Anticommutation bounds for the XY model on an 8-site fragment of the face-centred cubic lattice

With Pauli matrices X, Y, Z on 8 sites, H is the sum of
4XᵢXⱼ − YᵢYⱼ on i–j = 1–3, 1–5, 1–7, 2–4, 2–6, 3–5, 3–7, 3–8, 4–6, 4–8, 5–7, 5–8, 6–8
Bound its lowest eigenvalue E₀.

Bounds, including those on the stars' eigenvalues, are rounded outwards (lower ones down, upper ones up). Percentages come from the printed bounds.

The 26 terms alone give E₀ ≥ −13×4 − 13×1 = −65. If strings P anticommute in pairs, (Σ cP)² = Σ c². Split H into such groups, and add up their minima:
  4X₁X₃ − Y₃Y₈ ≥ −√17
  −Y₁Y₃ + 4X₁X₅ ≥ −√17
  −Y₁Y₅ + 4X₁X₇ ≥ −√17
  −Y₁Y₇ + 4X₅X₇ ≥ −√17
  4X₂X₄ − Y₂Y₆ ≥ −√17
  −Y₂Y₄ + 4X₂X₆ ≥ −√17
  4X₃X₅ − Y₃Y₇ ≥ −√17
  −Y₃Y₅ + 4X₃X₈ ≥ −√17
  4X₃X₇ − Y₅Y₇ ≥ −√17
  4X₄X₆ − Y₆Y₈ ≥ −√17
  −Y₄Y₆ + 4X₄X₈ ≥ −√17
  −Y₄Y₈ + 4X₅X₈ ≥ −√17
  −Y₅Y₈ + 4X₆X₈ ≥ −√17
So E₀ ≥ −13×√17 ≥ −53.601.

Or split H into stars, each with half of each of one site's bonds. Their lowest eigenvalues are at least −6.106 for {1,4,6,7}, −4.124 for {2} and −8.085 for {3,5,8}, so E₀ ≥ −52.803.

From above, take a stabilizer state with X₁X₃ = X₁X₅ = X₂X₄ = X₂X₆ = X₃X₇ = X₃X₈ = X₄X₈ = −1. Then X₅X₇ = X₁X₃·X₁X₅·X₃X₇ = −1, X₅X₈ = X₁X₃·X₁X₅·X₃X₈ = −1, X₆X₈ = X₂X₄·X₂X₆·X₄X₈ = −1, X₁X₇ = X₁X₃·X₃X₇ = +1 (frustrated), X₃X₅ = X₁X₃·X₁X₅ = +1 (frustrated) and X₄X₆ = X₂X₄·X₂X₆ = +1 (frustrated). The other 13 terms average 0, as each anticommutes with one of these (Y₁Y₃ with X₁X₅, Y₁Y₅ with X₁X₃, Y₁Y₇ with X₁X₃, Y₂Y₄ with X₂X₆, Y₂Y₆ with X₂X₄, Y₃Y₅ with X₁X₃, Y₃Y₇ with X₁X₃, Y₃Y₈ with X₁X₃, …). So E₀ ≤ −10×4 + 3×4 = −28.

Diagonalization certifies −29.40243 ≤ E₀ ≤ −29.40242. Relative to that upper bound, the groups are 82% off, the stars 80% and the stabilizer state 4.8%. A moment bound minimizes ⟨H⟩ requiring only ⟨O†O⟩ ≥ 0, for O in the span of 1 and:
  the 24 single Paulis (39 moments after symmetry): E₀ ≥ −41.001, 39% off
  the 26 terms, knowing only which anticommute (Lovász): E₀ ≥ −53.601, 82% off
  the terms, with their true products (88 moments): E₀ ≥ −30.501, 3.7% off
  + all strings on a site or bond (273 moments, 0.1 s): E₀ ≥ −29.657, 0.87% off
  + products of touching terms (414 moments, 0.4 s): E₀ ≥ −29.4040, 0.0054% off
  + products of any two terms (793 moments, 4 s): E₀ ≥ −29.4025, <0.001% off

Uncertified means of each type of term:
term | Lovász | last relaxation | a ground state
XX | −0.970 | −0.499 | −0.499
YY | 0.243 | 0.264 | 0.264